A lower bound on the ²D energy of Ni²³⁺ from three moments of the distance between electrons

In Ni²³⁺, N = 5 electrons move around a fixed nucleus of charge Z = 28. In atomic units their nonrelativistic Hamiltonian is H = Σ h_i + Σ 1/r_ij, with h = −½∇² − Z/r and the second sum over the 10 pairs. We bound E, the lowest energy with total spin S = 1/2, orbital angular momentum L = 2 and even parity, in the continuum and not just in a basis set. H conserves those and the z components of S and L, so we fix them all. States and levels of H always mean those of this sector. Working is shown rounded, but the final bounds have been verified in interval arithmetic from the exact integrals. Bounds on E are rounded outwards, and the windows between them come from the printed numbers. Some other working uses unrounded values, so its last digits may not match, and a number printed as zero may only be small.

Shells and pairs
The levels of h are −Z²/2n², which is −392 for the K shell (1s) and −98 for the L shell (2s and 2p). Call everything orthogonal to them external, or X. There h ≥ −Z²/18 = −43.6. The lowest occupation of the shells is K²L³, with a one-electron energy of −(11/8)Z² = −1078. Its only ²D term comes from the configuration 1s² 2s 2p².

The mean of any function of r₁₂ in a pair state is a combination of the direct and exchange radial integrals F^k and G^k of its k-th Legendre component. For Z = 1 these are:
integral | r₁₂ | 1/r₁₂ | 1/r₁₂²
F⁰(1s,1s) | 35/16 | 5/8 | 2/3
F⁰(1s,2s) | 1007/162 | 17/81 | 0.09007
G⁰(1s,2s) | −896/19683 | 16/729 | 512/10935
F⁰(1s,2p) | 2549/486 | 59/243 | 0.08833
G¹(1s,2p) | −896/2187 | 112/2187 | 256/3645
F⁰(2s,2s) | 2167/256 | 77/512 | 4/105
F⁰(2s,2p) | 2001/256 | 83/512 | 17/420
G¹(2s,2p) | −837/256 | 45/512 | 3/56
F⁰(2p,2p) | 1815/256 | 93/512 | 11/210
F²(2p,2p) | −165/256 | 45/512 | 2/21

They scale as 1/Z, Z and Z². Here are the pair states at Z = 28, with the mean number of pairs that the ²D term has in each.
pair | number | integrals | ⟨r₁₂⟩ | ⟨1/r₁₂⟩ | ⟨1/r₁₂²⟩
1s² ¹S | 1 | F⁰ | 0.07812 | 17.50 | 522.7
1s2s ¹S | 1/2 | F⁰ + G⁰ | 0.2204 | 6.491 | 107.3
1s2s ³S | 3/2 | F⁰ − G⁰ | 0.2236 | 5.262 | 33.90
1s2p ¹P° | 1 | F⁰ + (1/3)G¹ | 0.1824 | 7.276 | 87.60
1s2p ³P° | 3 | F⁰ − (1/3)G¹ | 0.1922 | 6.320 | 50.90
2s² ¹S | 0 | F⁰ | 0.3023 | 4.211 | 29.87
2s2p ¹P° | 1/2 | F⁰ + (1/3)G¹ | 0.2402 | 5.359 | 45.73
2s2p ³P° | 3/2 | F⁰ − (1/3)G¹ | 0.3181 | 3.719 | 17.73
2p² ¹S | 0 | F⁰ + (2/5)F² | 0.2440 | 6.070 | 70.93
2p² ³P | 0 | F⁰ − (1/5)F² | 0.2578 | 4.594 | 26.13
2p² ¹D | 1 | F⁰ + (1/25)F² | 0.2523 | 5.184 | 44.05
The pairs 2s² ¹S and 2p² ¹S have the same symmetry. The element between them, −G¹(2s,2p)/√3, is 0.06742 for r₁₂ and −1.421 for 1/r₁₂.

The upper bound
Summed over the pairs, the repulsion is 17.50 + (1/2)·6.491 + (3/2)·5.262 + 7.276 + 3·6.320 + (1/2)·5.359 + (3/2)·3.719 + 5.184 = 68.3, so the hydrogenic state has the energy −1009.7. With Z − q in place of Z in its orbitals, it has −(11/8)(Z² − q²) + 2.440(Z − q). That is least at q = 0.887, and gives E ≤ −1010.7. Hydrogenic orbitals with the separate charges 27.6 for 1s, 26.6 for 2s and 25.7 for 2p, made orthogonal in order of n, give E ≤ −1011.5.

A first lower bound
Bazley's inequality says that 1/r₁₂ ≥ Π(Π r₁₂ Π)⁻¹Π for any projector Π on pair states. For each pair we may choose Π according to where the other electrons are, since that commutes with everything that acts on the pair. Take Π to project on the KK, KL or LL pair states, whichever makes the number of K electrons 2. The resulting Hamiltonian conserves the occupation of the shells. With two K electrons, each pair within the K and L shells keeps a repulsion of 1/⟨r₁₂⟩. The exception is 2s² ¹S with 2p² ¹S, whose 2 × 2 matrix has to be inverted. That gives them 3.525 and 4.367, with −0.9739 between them. All other pairs keep nothing.

In K²L³ the repulsion kept is 12.80 + (1/2)·4.538 + (3/2)·4.472 + 5.481 + 3·5.203 + (1/2)·4.163 + (3/2)·3.144 + 3.964 = 53.6, which gives an energy of −1024.4. In K²L²X, the K and L electrons must have spin 0 or 1. Of such terms, 1s² 2s² with 1s² 2p² ¹S keeps the least repulsion, 12.80 + 4.538 + 3·4.472 + 3.525 = 34.3 in 1s² 2s², likewise 38.3 in 1s² 2p², and −1.0 between them. The lower eigenvalue of that matrix is 34.1. In the same way, each other occupation that occurs in the sector has a floor under its energy.
occupation | one-electron energy ≥ | lowest term | repulsion kept | floor
K²L²X | −1023.6 | 1s² 2s² with 1s² 2p² ¹S | 34.1 | −989.5
K²LX² | −969.1 | 1s² 2s ²S | 21.8 | −947.3
KL⁴ | −784.0 | – | 0 | −784.0
KL³X | −729.6 | – | 0 | −729.6
KL²X² | −675.1 | – | 0 | −675.1
L⁵ | −490.0 | – | 0 | −490.0
L⁴X | −435.6 | – | 0 | −435.6
L³X² | −381.1 | – | 0 | −381.1
Of the remaining occupations that symmetry doesn't rule out, K²X³ has the lowest floor, −901.9.
Every floor is higher, so E ≥ −1024.4.

Spending the spare energy
The other occupations have energy to spare, and we can trade it for more repulsion in the lowest one. Write V = 1/r₁₂, W = Π(Π r₁₂ Π)⁻¹Π and Q = 1 − Π. Bazley's inequality loses Δ = ΠVΠ − W. For any operator Y, expanding (1 − r₁₂Y)†V(1 − r₁₂Y) ≥ 0 gives V ≥ Y + Y† − Y†r₁₂Y. With Y = (1 − τ)W + τVΠ, that is V ≥ ΠVΠ − (1 − τ)²Δ + τ(QVΠ + ΠVQ). The last term takes the pair out of Π, and we remove it by completing a square with any κ > 0:
V ≥ ΠVΠ − (1 − τ)²Δ − τ²σ²/κ − κQ, where σ² = ΠV²Π − (ΠVΠ)².
The best τ is Δκ/(Δκ + σ²), which recovers τΔ. In return, a pair that is outside Π now attracts with strength κ. We use this only where the other electrons' shells are those of K²L³ less a pair in Π, with its own κ and τ for KK, KL and LL pairs, and keep Bazley's inequality elsewhere.

For example, 1s2p ³P° has Δ = 6.320 − 1/0.1922 = 1.12 and σ² = 50.90 − 6.320² = 10.9. For small κ a class of pairs recovers about κΔ²/σ². Summed over the pairs:
pairs | Δ | σ² | Δ²/σ²
KK | 4.70 | 216 | 0.10
KL | 7.31 | 109 | 0.49
LL | 2.68 | 31.5 | 0.23

Each other occupation pays for every pair whose removal leaves the same shells as removing a pair from K²L³. Its spare energy, the height of its floor above −1024.4, has to cover both that payment and the gain in the bound.
occupation | spare energy | payment
K²L²X | 34.9 | 2κ_KL + 2κ_LL
K²LX² | 77.0 | κ_LL
KL⁴ | 240.4 | 4κ_KK + 6κ_KL
KL³X | 294.8 | κ_KK + 3κ_KL
KL²X² | 349.3 | κ_KL
L⁵ | 534.4 | 10κ_KK
L⁴X | 588.8 | 4κ_KK
L³X² | 643.3 | κ_KK

The occupation with the least to spare for each payment is K²L²X. A unit of its spare energy buys at first 0.49/2 = 0.24 from KL pairs or 0.23/2 = 0.11 from LL pairs. It pays nothing for KK pairs, so only the other occupations limit κ_KK. We optimize the prices in several forms, to two digits, and note which occupation has the least left over.
form | κ_KK | κ_KL | κ_LL | least left over | gain
all equal | 7.6 | 7.6 | 7.6 | K²L²X | 4.2
only KK pairs | 53 | 0 | 0 | L⁵ | 2.5
only KK and KL pairs | 37 | 14 | 0 | K²L²X | 5.6
only KK and LL pairs | 53 | 0 | 15 | L⁵ | 4.0
all free | 43 | 10 | 4 | K²L²X | 5.9

The proof
KK pairs: σ²/κ is 216/43 = 5.03, so take τ = 0.48 ≈ 4.70/(4.70 + 5.03). The loss is 0.52²·4.70 + 0.48²·5.03 = 2.43.
KL pairs: σ²/κ is 109/10 = 10.9, so take τ = 0.40 ≈ 7.31/(7.31 + 10.9). The loss is 0.60²·7.31 + 0.40²·10.9 = 4.38.
LL pairs: σ²/κ is 31.5/4 = 7.88, so take τ = 0.25 ≈ 2.68/(2.68 + 7.88). The loss is 0.75²·2.68 + 0.25²·7.88 = 2.00.
So K²L³ keeps a repulsion of 68.3 − 8.8 = 59.5, for an energy of −1018.5. After paying, the lowest other floors are −989.5 − 2·10 − 2·4 = −1017.5 for K²L²X, −784.0 − 4·43 − 6·10 = −1016.0 for KL⁴ and −947.3 − 4 = −951.3 for K²LX².

Result
−1018.5 ≤ E ≤ −1011.5. The window of 7.0 is 10% of the hydrogenic state's repulsion, where Bazley's inequality alone left 12.9.